Raising a lower bound a few operators at a time: 6 electrons in 5 orbitals of molecular silicon dioxide with its O1–Si and Si–O3 bonds stretched to 2.05 Å, in a state of higher spin

Molecular silicon dioxide (O₂Si, SMILES O=[Si]=O, with its heavy atoms numbered from the left), with its O1–Si and Si–O3 bonds stretched from 1.49 to 2.05 Å. It lies along z. We keep 6 electrons in 5 atom-centred combinations of RHF/cc-pVDZ orbitals, and freeze the other 24. They are 1 = pz(O1), 2 = pz(Si), 3 = pz(O3), 4 = px(O1), 5 = py(O1).

Let a_p and b_p remove an up and a down electron from orbital p, and E_pq = a_p†a_q + b_p†b_q. Then H = Σ h_pq E_pq + ½ Σ (pq|rs) (E_pq E_rs − δ_qr E_ps) is defined by these rounded integrals, with h_pq = h_qp and (pq|rs) = (qp|rs) = (rs|pq). Any others are set to zero. That can drop small repulsion integrals, apart from their mean field, which we add to h. With that and the rounding, this H is only a model of the active space. Energies are in millihartree.
h11 = −3190, h22 = −1667, h33 = −1248, h44 = −3112, h55 = −3112, h12 = 84, h13 = −112, h23 = 260
(11|11) = 754, (11|22) = 301, (11|33) = 173, (11|44) = 656, (11|55) = 656, (22|22) = 413, (22|33) = 301, (22|44) = 275, (22|55) = 275, (33|33) = 754, (33|44) = 152, (33|55) = 152, (44|44) = 708, (44|55) = 640, (55|55) = 708
(12|12) = 9, (13|13) = 7, (14|14) = 38, (15|15) = 38, (23|23) = 9, (24|24) = 6, (25|25) = 6, (34|34) = 2, (35|35) = 2, (45|45) = 34
(11|12) = 31, (11|13) = 23, (11|23) = −17, (22|12) = −13, (22|13) = −2, (22|23) = −13, (33|12) = −17, (33|13) = 23, (33|23) = 31, (44|12) = 28, (44|13) = 16, (44|23) = −16, (55|12) = 28, (55|13) = 16, (55|23) = −16
(12|23) = −2, (14|34) = 4, (15|35) = 4

Here we take a higher spin than the mean field has, and keep the same orbitals and geometry.

E₀ is the lowest energy of this finite-basis H for 6 electrons with total spin 1. ⟨H⟩ is linear in the moments γ_pq = ⟨E_pq⟩ and Γ(pq|rs) = ⟨E_pq E_rs⟩ − δ_qr γ_ps, the spin-free one- and two-electron reduced density matrices (RDMs). As H is real, we can take the state to be real, with γ_pq = γ_qp and Γ(pq|rs) = Γ(rs|pq) = Γ(qp|sr). Minimizing ⟨H⟩ over all values of the moments that meet a chosen set of necessary conditions is a semidefinite program, and gives a lower bound (the variational 2-RDM method, or bootstrap).

Our operators are the excitations E_pq, the triplet excitations M_pq = √6 b_p†a_q, the singlet pairs S_pq = b_q a_p + b_p a_q, the triplet pairs T_pq = √6 a_q a_p, the hole pairs S† and T†, and c_p = √2 a_p and c†. The square roots only clear fractions. Averaging a state over all directions of its spin leaves γ and Γ unchanged, so we always do so, for trial states too. Then γ and Γ determine the averages of our operators' products. Normal ordering gives
⟨E_pq†E_rs⟩ = δ_pr γ_qs + Γ(qp|rs)
⟨M_pq†M_rs⟩ = 3δ_pr γ_qs − Γ(qp|rs) − 2Γ(qs|rp)
⟨S_pq†S_rs⟩ = Γ(pr|qs) + Γ(ps|qr)
⟨T_pq†T_rs⟩ = Γ(pr|qs) − Γ(ps|qr)
For holes, add 2δ_pq w_rs + 2δ_rs w_pq − δ_ps w_rq − δ_rq w_ps to each Γ(pq|rs), where w = δ − γ.

The N-representability conditions that we impose are:
- Sum rules, two for the number of electrons and one for the total spin: R = Σ γ_pp − 6, R_pq = Σ_r Γ(pq|rr) − 5γ_pq and V = Σ Γ(pq|qp) + 10 are zero.
- Box bounds: 0 ≤ γ_pp ≤ 2, 0 ≤ Γ(pp|qq) ≤ 4, and any other γ is within ±1 and Γ within ±2.
- ⟨A†A⟩ ≥ 0 for each single operator A above.
- The square O†O has ⟨O†O⟩ ≥ 0 for every real combination O of the operators in a chosen basis, so that their moment matrix ⟨A†B⟩ is positive semidefinite. It has a block for each type of operator, and the constant 1 counts as type E. Complete blocks give the P (S, T), Q (S†, T†) and G (E, M) conditions.

This H is small enough to diagonalize, so we do that first. To make a trial state, we take the main kets of the exact lowest state, and optimize and round their amplitudes. This trial state, which we don't normalize, gives an upper bound. In its kets, pq creates the singlet pair a_p†b_q† + a_q†b_p†, pp creates a_p†b_p†, and a lone p creates a_p†.
ψ = 50|11 44 3 5⟩ − 29|22 44 1 5⟩ − 27|11 44 2 5⟩ + 27|23 44 1 5⟩ − 22|33 44 1 5⟩ − 19|12 44 3 5⟩ + 6|22 44 3 5⟩ + 3|33 44 2 5⟩
Its energy is U ≈ −9985.342, and its correlation energy, counted from the determinant of its most occupied natural orbitals, is 35. The orbitals hold 1.41, 0.73, 0.86, 2.00 and 1.00 electrons. By the gap we mean U minus the lower bound, and by a gain or loss a rise or fall of the lower bound. We also solve with complete blocks beforehand, and use that bound and E₀ to judge our progress and decide when to stop.

We start with these operators in the basis:
Complete blocks: S
The bound is then −11031.

At each step we look for single operators or small groups that would rule out the current minimizer, and shortlist them, mainly by cheap estimates that use ψ. We try each candidate by solving again, and keep the one that raises the bound most per operator. Those that we show or work through are picked afterwards: the winner, and a sample that favours large gains and violations. Choices are made before rounding, and ties or very near ties are broken arbitrarily. Gains, losses and computed bounds follow from the rounded gaps, so a very small gain or loss shows as zero. Moments, matrix entries, weights and other diagnostics are each rounded from unrounded values, so they can disagree in the last digits, or show as zero when small. Numbers are computed in floating point unless they are called proved. Proved bounds are rounded outwards, and the windows between them come from the printed numbers, as do percentages. By the minimizer we mean the optimal moments, taken near their analytic centre if they aren't unique.

In tables, O combines the new operators, and perhaps some already in the basis, so that its square has a negative average at the minimizer.

Steps 1 to 8, showing only what we keep:
step | gap | add | O | ⟨O†O⟩ | in ψ | gain
1 | 1046 | S23†, S33† | S23† − S33† | −4.0 | 0.12 | 353
2 | 693 | S13† | S33† + 0.9 S13† | −3.5 | 0.88 | 107
3 | 586 | T13†, T23† | T13† − T23† | −11 | 0.1 | 141
4 | 445 | S12†, S22† | S12† − S22† | −4.0 | 0.43 | 98
5 | 347 | T12† | T12† + T23† | −5.9 | 3.3 | 39
6 | 308 | S11† | S11† − 0.7 S12† | −1.9 | 0.16 | 28
7 | 280.1 | S44†, S55† | S44† + S55† | −2.5 | 0 | 45.6
8 | 234.5 | E11, E22, E33 | E11 − E33 − 0.5 E22 | −1.6 | 0.72 | 55.2

The dual solution is a certificate: it writes ⟨H⟩ as the bound plus nonnegative terms, such as weighted squares. A term's slack is its value in ψ, so the slacks add up to the gap and show where the bound, or ψ, falls short. In a tight certificate, an operator's square can therefore have a large weight only if the operator nearly annihilates ψ. A certificate's split into squares isn't unique, so squares that we quote in different places can come from different splits.

Step 9. The gap is 179.3. We try 22 candidates, and show 9.
Slack in each block or other part of the certificate, leaving out any that rounds to zero: single operators 55, E 48, S 26, S† 27, T† 23.
(a) The minimizer has γ12 = −0.96 (−0.58 in ψ; coefficient 168 in ⟨H⟩, counting every term with this moment), Γ(12|21) = 0.29 (−0.07 in ψ; coefficient 9 in ⟨H⟩), γ11 = 1.26, γ22 = 0.74, Γ(11|11) = 0.72, Γ(11|12) = −0.64 and Γ(11|22) = 0.95. For O = M12 + 0.5 M11,
⟨O†O⟩ = [3γ22 − 2Γ(11|22) − Γ(12|21)] + 0.25[3γ11 − 3Γ(11|11)] + [3γ12 − 3Γ(11|12)] = 0.03 + 0.41 − 0.96 = −0.52, against 0.89 in ψ.
Adding M11 and M12 gains 13.2.
(b) The minimizer has Γ(12|33) = −1.21 (−0.48 in ψ; coefficient −34 in ⟨H⟩) and γ12 = −0.96 (−0.58 in ψ; coefficient 168 in ⟨H⟩). For A = E21, B = E22 and C = E33,
⟨A†A⟩ = γ11 + Γ(12|21) = 1.54
⟨A†B⟩ = γ12 + Γ(12|22) = −1.28, ⟨B†B⟩ = γ22 + Γ(22|22) = 0.93
⟨A†C⟩ = Γ(12|33) = −1.21, ⟨B†C⟩ = Γ(22|33) = 0.24, ⟨C†C⟩ = γ33 + Γ(33|33) = 1.15
So O = A + 0.9B + 0.7C has ⟨O†O⟩ = −0.84, against 1.1 in ψ.
Adding E21 gains 46.1.
(c) The minimizer has Γ(15|52) = 1.21 (0.17 in ψ; coefficient 0 in ⟨H⟩) and γ55 = 1.5 (1.00 in ψ). For A = S15†, B = S25† and C = S35†,
⟨A†A⟩ = 2 − γ11 − γ55 + Γ(11|55) + Γ(15|51) = 0
⟨A†B⟩ = −γ12 + Γ(12|55) + Γ(15|52) = 0.84, ⟨B†B⟩ = 2 − γ22 − γ55 + Γ(22|55) + Γ(25|52) = 0.18
⟨A†C⟩ = −γ13 + Γ(13|55) + Γ(15|53) = −0.77, ⟨B†C⟩ = −γ23 + Γ(23|55) + Γ(25|53) = 0.50, ⟨C†C⟩ = 2 − γ33 − γ55 + Γ(33|55) + Γ(35|53) = 0.17
So O = A − 0.8B + 0.8C has ⟨O†O⟩ = −3.0, against 0.01 in ψ.
Adding S15†, S25† and S35† gains 14.4, though none of them helps alone.
Gains from other candidates: the constant → 30.8; E21 and E31 → 63.1; E31 → 15.3; S14† and S24† → 0.2; T12, T13 and T23 → 54.1; T12 and T23 → 8.7.
We keep E21, which moves an electron from pz(O1) to pz(Si).

Step 10. The gap is 133.2. We try 22 candidates, and show 10.
Terms with most slack, taking at most one from each block: the square of E33 − 0.84 E11 + 0.79 E22 + 0.33 E21 with weight 78 has 40; the square of T23† − 0.52 T13† + 0.42 T12† with weight 29 has 23.
(a) The minimizer has Γ(15|53) = −0.49 (0.10 in ψ; coefficient 8 in ⟨H⟩) and γ55 = 1.57 (1.00 in ψ). For A = S15† and B = S35†,
⟨A†A⟩ = 2 − γ11 − γ55 + Γ(11|55) + Γ(15|51) = 0
⟨A†B⟩ = −γ13 + Γ(13|55) + Γ(15|53) = −0.80, ⟨B†B⟩ = 2 − γ33 − γ55 + Γ(33|55) + Γ(35|53) = 0.08
So O = A + 0.9B has ⟨O†O⟩ = −1.4, against 0.47 in ψ.
Adding S15† and S35† gains 3.3, though neither helps alone.
(b) The minimizer has Γ(22|33) = 0.21 (0.42 in ψ), γ33 = 0.95 (0.86 in ψ), Γ(22|22) = 0.08 (0.22 in ψ), γ22 = 0.69 and Γ(33|33) = 0.12. For O = E33 + 0.9 E22 − 1.4,
⟨O†O⟩ = [γ33 + Γ(33|33)] + 0.81[γ22 + Γ(22|22)] + 1.96 + 1.8Γ(22|33) − 2.8γ33 − 2.52γ22 = 1.07 + 0.62 + 1.96 + 0.38 − 2.66 − 1.74 = −0.37, against 0.23 in ψ.
Adding the constant gains 19.7.
(c) The minimizer has Γ(13|22) = 0.75 (−0.02 in ψ; coefficient −4 in ⟨H⟩), Γ(12|31) = 1.08 (0.44 in ψ; coefficient 0 in ⟨H⟩), γ11 = 1.23, γ12 = −0.62, Γ(12|21) = 0.25, Γ(12|22) = −0.07 and Γ(13|31) = −0.95. For O = E31 − 0.7 E22 − 0.6 E21,
⟨O†O⟩ = [γ11 + Γ(13|31)] + 0.49[γ22 + Γ(22|22)] + 0.36[γ11 + Γ(12|21)] − 1.4Γ(13|22) − 1.2Γ(12|31) + 0.84[γ12 + Γ(12|22)] = 0.28 + 0.38 + 0.53 − 1.05 − 1.30 − 0.58 = −1.74, against 0.47 in ψ.
Adding E31 gains 17.0.
Gains from other candidates: E12 → 19.4; E13 → 15.2; E23 → 7.3; E32 → 5.9; M52 and M53 → 0.0; S15† and S25† → 0.0; T12, T13 and T23 → 16.7.
We keep the constant.

Step 11. The gap is 113.5. We try 22 candidates.
Slack by part: single operators 42, E 27, S 20, S† 4, T† 21.
The off-diagonal moments that lower the minimizer's energy most, relative to ψ, are Γ(12|55) = −1.09 (−0.58 in ψ; coefficient 56 in ⟨H⟩), γ12 = −0.72 (−0.58 in ψ; coefficient 168 in ⟨H⟩), Γ(23|44) = −0.63 (−1.30 in ψ; coefficient −32 in ⟨H⟩) and Γ(13|44) = −0.15 (0.29 in ψ; coefficient 32 in ⟨H⟩).
As a check, we then solve for each operator not yet in block E, with these gains: E12 → 9.9; E13 → 17.1; E14 → 0.0; E15 → 0.0; E23 → 11.9; E24 → 0.0; E25 → 0.0; E31 → 20.5; E32 → 11.2; E34 → 0.0; E35 → 0.0; E41 → 0.0; E42 → 0.0; E43 → 0.0; E44 → 0.0; E45 → 0.0; E51 → 0.0; E52 → 0.0; E53 → 0.0; E54 → 0.0; E55 → 0.0.
The best of these is also the best of our candidates. We keep E31, which moves an electron from pz(O1) to pz(O3).

Step 12. The gap is 93.0. We try 22 candidates, and show 9.
Terms with most slack: the square of E33 + 0.81 E22 + 0.25 E21 − 0.99 + … with weight 137 has 23; the square of E52 with weight 56 has 21; the square of S34 + 0.78 S14 with weight 5.2 has 10.
The minimizer has Γ(12|21) = 0.40 (−0.07 in ψ; coefficient 9 in ⟨H⟩), Γ(11|23) = −0.64 (−0.82 in ψ; coefficient −34 in ⟨H⟩), γ22 = 0.64 (0.73 in ψ), γ23 = −0.61, γ33 = 0.92, Γ(11|22) = 0.71, Γ(11|33) = 1.25, Γ(12|31) = 0.28 and Γ(13|31) = −0.92. For O = M12 + 0.6 M13,
⟨O†O⟩ = [3γ22 − 2Γ(11|22) − Γ(12|21)] + 0.36[3γ33 − 2Γ(11|33) − Γ(13|31)] + 1.2[3γ23 − 2Γ(11|23) − Γ(12|31)] = 0.10 + 0.42 − 1.00 = −0.48, against 0.10 in ψ.
Adding M12 and M13 gains 5.9.
Other candidates:
add | O | ⟨O†O⟩ | in ψ | gain
E12 | E11 + 0.8 E12 − 0.5 E22 − 0.5 E33 | −0.26 | 0.13 | 22.7
E13 | E13 + 0.4 E22 − 0.2 E11 | −0.13 | 0.048 | 8.3
E15, E25, E35 | E15 − 0.9 E25 + 0.9 E35 | −3.2 | 0.02 | 0.0
E51, E53 | E53 + 0.8 E51 | −1.0 | 0.84 | 0.0
M13, M23, M44 | M13 − M44 − 0.7 M23 | −2.5 | 0.41 | 0.0
S14†, S24†, S34† | S14† + S34† − 0.9 S24† | −3.7 | 0 | 12.6
S15†, S25†, S35† | S15† + S35† − 0.9 S25† | −3.7 | 0.02 | 12.6
T12, T23 | T23 − 0.8 T12 | −0.83 | 0.25 | 21.9
We keep E12, which moves an electron from pz(Si) to pz(O1).

Step 13. The gap is 70.3. We try 22 candidates, and show 11.
(a) The minimizer has Γ(12|21) = 0.34 (−0.07 in ψ; coefficient 9 in ⟨H⟩), γ22 = 0.683 (0.73 in ψ), γ23 = −0.685, γ33 = 0.89, Γ(11|22) = 0.686, Γ(11|23) = −0.846, Γ(11|33) = 1.16, Γ(12|31) = 0.46 and Γ(13|31) = −0.84. For O = M12 + 0.6 M13,
⟨O†O⟩ = [3γ22 − 2Γ(11|22) − Γ(12|21)] + 0.36[3γ33 − 2Γ(11|33) − Γ(13|31)] + 1.2[3γ23 − 2Γ(11|23) − Γ(12|31)] = 0.34 + 0.43 − 0.99 = −0.22, against 0.10 in ψ.
Adding M12 and M13 gains 3.1.
(b) For O = T12 + 0.6 T13,
⟨O†O⟩ = [Γ(11|22) − Γ(12|21)] + 0.36[Γ(11|33) − Γ(13|31)] + 1.2[Γ(11|23) − Γ(12|31)] = 0.35 + 0.72 − 1.57 = −0.50, against 0.077 in ψ.
Adding T12 and T13 gains 16.2.
(c) The minimizer has Γ(15|53) = −0.76 (0.10 in ψ; coefficient 8 in ⟨H⟩) and Γ(15|52) = 1.05 (0.17 in ψ; coefficient 0 in ⟨H⟩). For A = S15†, B = S35† and C = S25†,
⟨A†A⟩ = 2 − γ11 − γ55 + Γ(11|55) + Γ(15|51) = 0
⟨A†B⟩ = −γ13 + Γ(13|55) + Γ(15|53) = −0.73, ⟨B†B⟩ = 2 − γ33 − γ55 + Γ(33|55) + Γ(35|53) = 0.03
⟨A†C⟩ = −γ12 + Γ(12|55) + Γ(15|52) = 0.67, ⟨B†C⟩ = −γ23 + Γ(23|55) + Γ(25|53) = 0.71, ⟨C†C⟩ = 2 − γ22 − γ55 + Γ(22|55) + Γ(25|52) = 0.14
So O = A + B − 0.9C has ⟨O†O⟩ = −3.8, against 0.02 in ψ.
Adding S15†, S25† and S35† gains 13.1, though none of them helps alone.
Gains from other candidates: E15 and E25 → 0.0; E23 → 1.8; E32 → 2.2; E52 and E53 → 0.0; S14†, S24† and S34† → 13.1; T12 and T23 → 15.3; T13 and T23 → 15.0; c1, c2 and c3 → 10.3.
We keep T12 and T13. The operator T13 + 1.1 T12 takes an electron from the antibonding combination of pz(O3) and pz(Si), φ3 + 1.1φ2 (where φ_p is orbital p), which holds only 0.14 electrons. So its square averages to only 0.26 in ψ, against 2.0 for T13 alone. The new certificate has T13 in the square of T12 + 0.56 T13, with weight 49.

Step 14. The gap is 54.1. We try 22 candidates, and show 9.
(a) The minimizer has Γ(14|43) = −0.91 (−0.14 in ψ; coefficient 8 in ⟨H⟩), γ44 = 1.56 (2.00 in ψ), γ33 = 0.88, Γ(11|33) = 1.10, Γ(13|31) = −0.72, Γ(13|44) = 0.23 and Γ(44|44) = 1.13. For O = M13 − M44,
⟨O†O⟩ = [3γ33 − 2Γ(11|33) − Γ(13|31)] + [3γ44 − 3Γ(44|44)] + 2[Γ(13|44) + 2Γ(14|43)] = 1.16 + 1.29 − 3.18 = −0.73, against 1.0 in ψ.
Adding M13 and M44 gains 0.0. The new minimizer satisfies this square mainly by moving Γ(14|43) from −0.91 to −0.24.
(b) The minimizer has Γ(12|23) = 0.42 (0.28 in ψ; coefficient −4 in ⟨H⟩), Γ(23|32) = 0.40 (0.27 in ψ; coefficient 9 in ⟨H⟩), Γ(12|21) = 0.18 (−0.07 in ψ; coefficient 9 in ⟨H⟩), Γ(11|22) = 0.75, Γ(13|22) = −0.09 and Γ(22|33) = 0.40. For O = T23 − 0.6 T12,
⟨O†O⟩ = [Γ(22|33) − Γ(23|32)] + 0.36[Γ(11|22) − Γ(12|21)] − 1.2[Γ(12|23) − Γ(13|22)] = 0.00 + 0.21 − 0.61 = −0.40, against 0.12 in ψ.
Adding T23 gains 12.5.
(c) The minimizer has Γ(14|43) = −0.91 (−0.14 in ψ; coefficient 8 in ⟨H⟩) and Γ(11|44) = 2.01 (2.82 in ψ). For A = S14†, B = S34† and C = S24†,
⟨A†A⟩ = 2 − γ11 − γ44 + Γ(11|44) + Γ(14|41) = 0
⟨A†B⟩ = −γ13 + Γ(13|44) + Γ(14|43) = −0.80, ⟨B†B⟩ = 2 − γ33 − γ44 + Γ(33|44) + Γ(34|43) = 0.08
⟨A†C⟩ = −γ12 + Γ(12|44) + Γ(14|42) = 0.65, ⟨B†C⟩ = −γ23 + Γ(23|44) + Γ(24|43) = 0.64, ⟨C†C⟩ = 2 − γ22 − γ44 + Γ(22|44) + Γ(24|42) = 0.11
So O = A + B − 0.9C has ⟨O†O⟩ = −3.8, against 0 in ψ.
Adding S14†, S24† and S34† gains 8.6, though none of them helps alone.
Gains from other candidates: E13 → 4.1; E32 → 3.5; E51 and E53 → 0.0; M12 and M13 → 1.6; M41, M42 and M43 → 0.0; S15†, S25† and S35† → 8.6.
We keep T23, which takes a triplet pair from pz(Si) and pz(O3). The new certificate has T23 in the square of T23 − 0.24 T12 + 0.11 T13, with weight 69.

Step 15. The gap is 41.6. We try 22 candidates, and show 10.
(a) The minimizer has Γ(15|53) = −1.04 (0.10 in ψ; coefficient 8 in ⟨H⟩) and Γ(14|43) = −1.04 (−0.14 in ψ; coefficient 8 in ⟨H⟩). For A = M13, B = M23, C = M44 and D = M55,
⟨A†A⟩ = 3γ33 − 2Γ(11|33) − Γ(13|31) = 1.01
⟨A†B⟩ = −2Γ(12|33) − Γ(13|32) = 1.01, ⟨B†B⟩ = 3γ33 − 2Γ(22|33) − Γ(23|32) = 1.36
⟨A†C⟩ = −Γ(13|44) − 2Γ(14|43) = 1.67, ⟨B†C⟩ = −Γ(23|44) − 2Γ(24|43) = −1.04, ⟨C†C⟩ = 3γ44 − 3Γ(44|44) = 1.22
⟨A†D⟩ = −Γ(13|55) − 2Γ(15|53) = 1.67, ⟨B†D⟩ = −Γ(23|55) − 2Γ(25|53) = −1.04, ⟨C†D⟩ = −Γ(44|55) − 2Γ(45|54) = 0, ⟨D†D⟩ = 3γ55 − 3Γ(55|55) = 1.22
So O = A − 0.7B − 0.7C − 0.7D has ⟨O†O⟩ = −5.3, against 2.2 in ψ.
Adding M13, M23, M44 and M55 gains 10.6.
(b) The minimizer has Γ(15|53) = −1.04 (0.10 in ψ; coefficient 8 in ⟨H⟩) and γ55 = 1.59 (1.00 in ψ). For A = S15†, B = S35† and C = S25†,
⟨A†A⟩ = 2 − γ11 − γ55 + Γ(11|55) + Γ(15|51) = 0
⟨A†B⟩ = −γ13 + Γ(13|55) + Γ(15|53) = −0.86, ⟨B†B⟩ = 2 − γ33 − γ55 + Γ(33|55) + Γ(35|53) = 0.05
⟨A†C⟩ = −γ12 + Γ(12|55) + Γ(15|52) = 0.59, ⟨B†C⟩ = −γ23 + Γ(23|55) + Γ(25|53) = 0.65, ⟨C†C⟩ = 2 − γ22 − γ55 + Γ(22|55) + Γ(25|52) = 0.12
So O = A + B − 0.8C has ⟨O†O⟩ = −3.6, against 0.02 in ψ.
Adding S15†, S25† and S35† gains 7.6, though none of them helps alone.
Gains from other candidates: E15, E25 and E35 → 0.0; E51 and E53 → 0.0; E52 and E53 → 0.0; M13, M23 and M44 → 0.0; M13 and M55 → 0.0; M42 and M43 → 0.0; S14†, S24† and S34† → 7.6; S15† and S35† → 3.7.
We keep M13, M23, M44 and M55.

Step 16. The gap is 31.0. We try 22 candidates, and show 9.
Terms with most slack: the square of M13 − 0.8 M23 − 0.35 M44 − 0.35 M55 with weight 5.7 has 5; the square of E33 + 0.98 E22 − 0.6 E12 − 1.17 + … with weight 141 has 5.
(a) The minimizer has Γ(14|43) = −0.37 (−0.14 in ψ; coefficient 8 in ⟨H⟩) and Γ(23|44) = −1.02 (−1.30 in ψ; coefficient −32 in ⟨H⟩). For A = M13, B = M23, C = M33 and D = M44,
⟨A†A⟩ = 3γ33 − 2Γ(11|33) − Γ(13|31) = 1.04
⟨A†B⟩ = −2Γ(12|33) − Γ(13|32) = 1.00, ⟨B†B⟩ = 3γ33 − 2Γ(22|33) − Γ(23|32) = 1.34
⟨A†C⟩ = −3Γ(13|33) = −0.42, ⟨B†C⟩ = −3Γ(23|33) = 0.59, ⟨C†C⟩ = 3γ33 − 3Γ(33|33) = 2.20
⟨A†D⟩ = −Γ(13|44) − 2Γ(14|43) = 0.35, ⟨B†D⟩ = −Γ(23|44) − 2Γ(24|43) = −0.10, ⟨C†D⟩ = −Γ(33|44) − 2Γ(34|43) = 0.37, ⟨D†D⟩ = 3γ44 − 3Γ(44|44) = 1.22
So O = A − 0.9B + 0.5C − 0.4D has ⟨O†O⟩ = −0.38, against 0.076 in ψ.
Adding M33 gains 4.6.
(b) The minimizer has Γ(11|44) = 1.91 (2.82 in ψ) and Γ(14|42) = 0.94 (0.58 in ψ; coefficient 0 in ⟨H⟩). For A = S14† and B = S24†,
⟨A†A⟩ = 2 − γ11 − γ44 + Γ(11|44) + Γ(14|41) = 0
⟨A†B⟩ = −γ12 + Γ(12|44) + Γ(14|42) = 0.58, ⟨B†B⟩ = 2 − γ22 − γ44 + Γ(22|44) + Γ(24|42) = 0.11
So O = A − 0.9B has ⟨O†O⟩ = −1.0, against 0 in ψ.
Adding S14† and S24† gains 0.0.
Gains from other candidates: E14, E24 and E34 → 0.0; M12 → 0.5; M12, M22 and M33 → 6.9; M12 and M33 → 5.7; M31 → 0.5; M32 → 3.1; S14† and S34† → 0.0.
We keep M33, which flips the spin in pz(O3).

Step 17. The gap is 26.35. We try 18 candidates, and show 7.
Slack by part: single operators 8.8, E 5.3, M 1.5, S 3.0, S† 1.1, T 5.8, T† 0.9.
Off the diagonal, the energy is lowered most by Γ(12|55) = −0.99 (−0.58 in ψ; coefficient 56 in ⟨H⟩), γ13 = 0.20 (0.14 in ψ; coefficient −224 in ⟨H⟩) and Γ(23|44) = −1.00 (−1.30 in ψ; coefficient −32 in ⟨H⟩).
Gains from some candidates: E14 and E24 → 0.00; E23 → 1.13; M12 → 1.03; M22 → 0.29; M31 → 0.10; S14† and S24† → 0.00; S24† and S34† → 0.00.
A larger group can help where its members can't. So when progress is slow, we may also add many of a block's operators at once, and repeatedly drop those that the certificate needs least. Of the groups along the way that are small enough for one step (never over 14) and keep over 15% of the gain that the pruning starts with, we take the one that gains most per operator. Blocks that are hardly violated or lack fewer than four operators are left out. A dash means that the operators added gain too little to be worth pruning, or that pruning left no such group.
block | lowest eigenvalue if complete | missing operators | gain from all | group left by pruning | its gain | per operator
E | −0.33 | 19 | 12.33 | E13, E14, E15, E23, E24, E25, E34, E35, E41, E42, E43, E51, E52, E53 | 12.25 | 0.88
M | −0.85 | 20 | 8.34 | M11, M22, M32 | 6.35 | 2.12
S† | −0.40 | 7 | 11.90 | S14†, S15†, S24†, S25†, S34†, S35† | 11.90 | 1.98
We keep M11, M22 and M32.

Step 18. The gap is 20.00. We try 16 candidates, and show 8.
Terms with most slack: the square of M22 − 0.91 M32 + 0.59 M11 + 0.46 M13 + … with weight 29 has 6; the square of E33 + 0.95 E22 − 0.59 E12 − 1.34 + … with weight 192 has 3.8.
add | O | ⟨O†O⟩ | in ψ | gain
E14, E24 | E14 − 0.7 E24 | −0.15 | 0.41 | 0.00
E23 | E33 − 0.9 E11 − 0.5 E12 − 0.5 E23 − 0.5 E31 + 0.3 E21 | −0.094 | 0.024 | 2.23
M12 | M12 − 0.6 M22 − 0.6 M33 + 0.5 M44 + 0.5 M55 | −0.92 | 0.89 | 1.81
M21 | M32 − 0.8 M11 + 0.8 M21 + 0.4 M33 + 0.4 M44 + 0.4 M55 | −0.15 | 0.70 | 0.77
M21, M31 | M11 − M21 + 0.6 M31 − 0.5 M44 − 0.5 M55 | −0.62 | 0.92 | 1.11
S14†, S24† | S14† − 0.7 S24† | −0.43 | 0 | 0.00
S15†, S25† | S15† − 0.7 S25† | −0.43 | 0.14 | 0.00
S24†, S34† | S34† − 0.5 S24† | −0.048 | 0 | 0.00
We keep E23, which moves an electron from pz(O3) to pz(Si).

Step 19. The gap is 17.77. We try 14 candidates, and show 8.
(a) The minimizer has Γ(35|53) = −0.846 (−0.71 in ψ; coefficient 2 in ⟨H⟩), γ11 = 1.33, γ13 = 0.190, γ33 = 0.846, Γ(15|51) = −1.14 and Γ(15|53) = −0.130. For O = E53 − 0.3 E51,
⟨O†O⟩ = [γ33 + Γ(35|53)] + 0.09[γ11 + Γ(15|51)] − 0.6[γ13 + Γ(15|53)] = 0.0000 + 0.0171 − 0.0360 = −0.0189, against 0.053 in ψ.
Adding E51 and E53 gains 0.00.
(b) The minimizer has Γ(15|52) = 0.72 (0.17 in ψ; coefficient 0 in ⟨H⟩) and Γ(55|55) = 1.10 (0.00 in ψ). For A = M12, B = M13, C = M44 and D = M55,
⟨A†A⟩ = 3γ22 − 2Γ(11|22) − Γ(12|21) = 0.55
⟨A†B⟩ = 3γ23 − 2Γ(11|23) − Γ(12|31) = −0.71, ⟨B†B⟩ = 3γ33 − 2Γ(11|33) − Γ(13|31) = 1.03
⟨A†C⟩ = −Γ(12|44) − 2Γ(14|42) = −0.51, ⟨B†C⟩ = −Γ(13|44) − 2Γ(14|43) = −0.07, ⟨C†C⟩ = 3γ44 − 3Γ(44|44) = 1.34
⟨A†D⟩ = −Γ(12|55) − 2Γ(15|52) = −0.51, ⟨B†D⟩ = −Γ(13|55) − 2Γ(15|53) = −0.07, ⟨C†D⟩ = −Γ(44|55) − 2Γ(45|54) = 0, ⟨D†D⟩ = 3γ55 − 3Γ(55|55) = 1.34
So O = A + 0.6B + 0.3C + 0.3D has ⟨O†O⟩ = −0.35, against 0.40 in ψ.
Adding M12 gains 2.04.
(c) The minimizer has γ55 = 1.55 (1.00 in ψ) and Γ(15|52) = 0.72 (0.17 in ψ; coefficient 0 in ⟨H⟩). For A = S15† and B = S25†,
⟨A†A⟩ = 2 − γ11 − γ55 + Γ(11|55) + Γ(15|51) = 0
⟨A†B⟩ = −γ12 + Γ(12|55) + Γ(15|52) = 0.39, ⟨B†B⟩ = 2 − γ22 − γ55 + Γ(22|55) + Γ(25|52) = 0.25
So O = A − 0.7B has ⟨O†O⟩ = −0.42, against 0.14 in ψ.
Adding S15† and S25† gains 0.00.
Gains from other candidates: E15, E25 and E35 → 0.00; E51, E52 and E53 → 0.00; E52 and E53 → 0.00; M21 → 0.60; M31 → 0.70.
We keep M12, which moves an electron from pz(Si) to pz(O1) and flips its spin. The operator M12 + 0.9 M13 takes an electron from the antibonding combination of pz(Si) and pz(O3), φ2 + 0.9φ3, which holds only 0.14 electrons. So its square averages to only 0.11 in ψ, against 0.63 for M12 alone. The new certificate has M12 in the square of M12 − 0.85 M22 + 0.58 M32 + 0.5 M13 − 0.29 M11 + …, with weight 23, and its cross terms with M12 supply 39 of the coefficient 62 of Γ(11|12) in ⟨H⟩.

Step 20. The gap is 15.73. We try 13 candidates, and show 7.
Slack by part: single operators 4.7, E 2.3, M 4.9, S 1.4, S† 0.7, T 1.5, T† 0.2.
add | O | ⟨O†O⟩ | in ψ | gain
E13 | E13 + 0.9 E22 + 0.9 E33 + 0.2 E21 − 1.5 | −0.017 | 0.033 | 0.77
E41, E42 | E42 + 0.8 E41 | −0.14 | 0 | 0.00
E42, E43 | E43 + 0.5 E42 | −0.037 | 0 | 0.00
M21 | M12 − 0.8 M33 − 0.7 M32 + 0.6 M11 + 0.5 M23 − 0.3 M21 | −0.040 | 0.063 | 0.26
M31 | M12 − 0.4 M22 + 0.36 M13 − 0.32 M33 − 0.08 M31 | −0.0025 | 0.029 | 0.04
S24†, S34† | S34† − 0.7 S24† | −0.12 | 0 | 0.00
S25†, S35† | S35† − 0.7 S25† | −0.12 | 0.027 | 0.00
We keep E13, which moves an electron from pz(O3) to pz(O1).

Step 21. The gap is 14.96. We try 16 candidates, and show 6.
Gains from some candidates: E32 → 0.21; E51 and E52 → 0.00; M21 → 0.19; S15†, S25† and S35† → 0.01; S24† and S34† → 0.00; S25† and S35† → 0.00.
We again try pruning whole blocks.
block | lowest eigenvalue if complete | missing operators | gain from all | group left by pruning | its gain | per operator
E | −0.086 | 17 | 4.44 | E14, E15, E24, E25, E32, E34, E35, E41, E42, E43, E51, E52, E53 | 4.44 | 0.34
M | −0.016 | 16 | 0.38 | – | – | –
S† | −0.10 | 7 | 5.86 | S14†, S15†, S24†, S25†, S34†, S35† | 5.86 | 0.98
We keep S14†, S15†, S24†, S25†, S34† and S35†.

With 38 operators added, the bound is −9994.44 and the gap is 9.10. We stop here to keep the program small.

Gains from completing one block: E → 4.74; M → 0.07; S† → 0.00; T → 0.00; T† → 0.00.
Completing every block, which gives all of P, Q and G, would leave a gap of 4.28. Adding the T1 and T2 conditions as well, ⟨O†O + OO†⟩ ≥ 0 for every cubic O, would leave 1.127.

Call an orbital full if it holds over 1.5 electrons in ψ, empty if under 0.5, and otherwise half-full. This is what the bound loses when a whole class of operators is taken out of the basis, leaving aside the constant and any linear operators:
block | takes electrons from | puts them into | operators | loss
E | half-full | half-full | 8 | 175.6
M | half-full | half-full | 8 | 2.32
M | full | full | 1 | 0.10
S | half-full, half-full | – | 10 | 68.8
S | full, half-full | – | 4 | 7.84
S | full, full | – | 1 | 0.05
S† | – | half-full, half-full | 10 | 70.2
S† | – | full, half-full | 3 | 5.85
S† | – | full, full | 1 | 54.6
T | half-full, half-full | – | 3 | 0.00
T† | – | half-full, half-full | 3 | 0.00

For a proof in whole numbers, we take the conditions that we chose, and leave out operators or split blocks wherever that loses little. We then search for whole numbers near their sum-of-squares certificate for 10⟨H⟩, by lattice reduction and simulated annealing, having found nothing good enough for 4⟨H⟩. Each Gram matrix Z below is given by its lower triangle. It is positive semidefinite, since in Gaussian elimination every pivot is positive, and so Σ Z_AB ⟨A†B⟩ ≥ 0.

1: 7828
E33: −4696 3052
E22: −3525 2083 1616
E12: 1726 −1176 −824 651
E13: −877 495 321 49 384
E11: −124 −134 57 174 131 219
E23: 742 −580 −304 212 −105 95 154
E31: 773 −567 −327 210 −99 70 136 125
E21: −807 551 354 −215 84 −45 −115 −110 103
Pivots: 7828, 235, 24, 9.4, 12, 0.09, 0.17, 0.07, 0.13

M12: 270
M22: −190 146
M13: 144 −82 111
M32: 147 −120 50 104
M23: −100 62 −70 −41 46
M11: −57 46 −21 −39 17 15
Pivots: 270, 12, 3.8, 0.20, 0.03, 0.1

S33: 1073
S23: 588 458
S22: −70 196 434
S12: 29 −34 −62 67
S13: 91 −25 −144 32 59
S11: 19 −25 −45 43 21 28
Pivots: 1073, 136, 25, 21, 0.76, 0.09

S24: 338
S34: 233 161
S14: 141 97 59
Pivots: 338, 0.38, 0.08

S25: 338
S35: 233 161
S15: 141 97 59
Pivots: 338, 0.38, 0.08

S44†: 727
S55†: 85 727
S11†: 95 95 203
S12†: 0 0 −178 203
S22†: 15 15 175 −193 187
S23†: 0 0 −122 112 −116 108
S13†: 20 20 −98 129 −122 60 93
S33†: 5 5 48 −22 31 −63 0 59
Pivots: 727, 717, 181, 28, 2.7, 3.7, 1.0, 0.23

S14†: 801
S34†: −57 339
S24†: −141 −233 202
Pivots: 801, 335, 0.84

S15†: 801
S35†: −57 339
S25†: −141 −233 202
Pivots: 801, 335, 0.84

Single squares, with |O|² = O†O: 1284|S45†|² + 464|T45†|²
Sum rules: −12564 R + 3374 R11 + 560 R12 + 240 R13 − 116 R22 − 320 R23 − 1306 R33 + 2326 R44 + 2326 R55 − 240 V
Subtract the averages of all these from 10⟨H⟩. For example, these coefficients of 10⟨H⟩ split as follows:
γ12: 1680 = 2894 (E) − 342 (M) + 1928 (S†) − 2800 (sum rules)
γ23: 5200 = 974 (E) + 1236 (M) + 1390 (S†) + 1600 (sum rules)
Γ(12|44): 560 = 282 (S) − 282 (S†) + 560 (sum rules)
Γ(14|41): 380 = 59 (S) + 801 (S†) − 480 (sum rules)
Γ(23|44): −320 = 466 (S) − 466 (S†) − 320 (sum rules)
The remainder is −99952 + Γ(22|22), which by the box bounds is at least −99952.
So E₀ ≥ −99952/10. The computed bound was −9994.44, so this shorter proof gives up 0.76.

With the trial state, we have proved −9995.20 ≤ E₀ ≤ −9985.34, a window of 9.86, or 28% of ψ's correlation energy. Our earlier diagonalization gave E₀ ≈ −9985.59, so the lower bound is off by 9.61 and the upper by 0.25.